Three proposed lower bounds for BLi⁷⁺ at R = 0.84

In atomic units and in the continuum, h = −∇²/2 − 5/r₁ − 3/r₂, with the centres fixed 0.84 apart. E is its lowest level.
Test these claims.
(a) By Teller's theorem the total energy, with the repulsion 15/0.84, is at least that of the separated parts, so E ≥ −25/2 − 15/0.84.
(b) exp(−5r₁ − 3r₂) has the local energy −17 − 15·cos θ, with θ the angle at the electron. Where r₁ = r₂ = 0.84, θ = 60°, and the electron is mostly closer, so E ≥ −17 − 15/2.
(c) The first atom has at least −25/2, and by Newton's theorem its cloud feels at most 3/0.84 from the other centre, so E ≥ −25/2 − 3/0.84.

Final and intermediate bounds are rounded outwards (lower ones down, upper ones up) unless marked otherwise, with their coefficients and those of P rounded in the safe direction. The gap comes from the printed bounds.

1. A bound that holds. Put ξ = (r₁ + r₂)/0.84, η = (r₂ − r₁)/0.84, x = (1 − η)/2 and ψ = (ξ + c)^σ·e^(βη − pξ)P(x), with σ = 6.72/(2p) − 1. Then hψ/ψ + 2p²/0.84² = (GP/P − f)/(2r₁r₂), where y = 1/(ξ + c),
f = σ[2pc + σ + 1 − 2(p(c² − 1) + cσ)y + (σ − 1)(c² − 1)y²] and GP = x(1 − x)(4(p² − β²)P + 4βP′ − P″) + (1 − 2x)((2β − 1.68)P − P′).
By Barta's inequality, P > 0 and GP ≥ P·max f prove that h is at least −2p²/R², with R the distance between the centres. P comes from the power series, and a polynomial is nonnegative on [0, 1] if its coefficients' running sums are.
At p = 2.41, σ = 6.72/4.82 − 1 ≈ 0.39419, and c = 0.9 gives f ≤ 2.260 + 0.082y + 0.046y² ≤ 2.316 for 0 < y ≤ 1/1.9.
With β = 1.5, P = 1 − 0.996x + 1.154x² − 0.02x³ + 0.82x⁴ + 0.758x⁵ + 0.968x⁶ has GP − 2.316P = 0.000416x + 0.0001856x² + 0.00502x³ + 0.0172424x⁴ − 0.012552x⁵ + 48.9163432x⁶ − 34.414716x⁷ − 13.7769632x⁸, with running sums 0, 0.000416, 0.0006016, 0.0056216, 0.022864, 0.010312, 48.9266552, 14.5119392, 0.734976.
So E ≥ −2·2.41²/0.84² ≥ −16.463.

2. A trial state. Take e^(−2.2ξ)Y with Y = 1 + 1.5η + 1.7η² + 1.4η³ + 0.7η⁴. The volume element is (ξ² − η²)dξ dη. So for charges Z₁ and Z₂ and a decay rate w in ξ, ⟨h⟩ = 2⟨w²(ξ² − 1) + (1 − η²)Y′²/Y² − R(Z₁ + Z₂)ξ − R(Z₁ − Z₂)η⟩/(R²⟨ξ² − η²⟩), with separate averages over ξ and η. The weight e^(−4.4ξ) on ξ > 1 gives ⟨ξ⟩ = 27/22 and ⟨ξ²⟩ = 377/242. Also
Y² = 1 + 3η + 5.65η² + 7.9η³ + 8.49η⁴ + 6.86η⁵ + 4.34η⁶ + 1.96η⁷ + 0.49η⁸ and (1 − η²)Y′² = 2.25 + 10.2η + 21.91η² + 26.76η³ + 12.52η⁴ − 13.44η⁵ − 28.84η⁶ − 23.52η⁷ − 7.84η⁸.
The weight Y² has mean 23651/4500 on |η| < 1, and gives ⟨η⟩ = 17000/23651, ⟨η²⟩ ≈ 0.609417 and ⟨(1 − η²)Y′²/Y²⟩ = 31798/23651. So
⟨h⟩ ≈ 2(2.2²·0.55785 + 1.34447 − 6.72·1.22727 − 1.68·0.718786)/(0.84²(1.55785 − 0.609417)), and ⟨h⟩ ≤ −16.169.

3. The claims.
(a) comes to −30.357 (rounded up). That's true, as E ≥ −16.463, but the argument fails. Teller's theorem is about the Thomas–Fermi functional, not the Schrödinger equation.
(b) comes to −24.5. That's true, as E ≥ −16.463, but the argument fails. Barta's bound needs the least local energy anywhere, however unlikely the place. On the axis beyond either centre θ = 0, which gives −32.
(c) comes to −16.072 (rounded down), and is false: the trial state lies at least 0.097 below it. Newton's theorem needs a spherical cloud, and the electron can move towards the other centre.

Result: −16.463 ≤ E ≤ −16.169. The gap is 1.8% of the trial state's total binding, 16.169.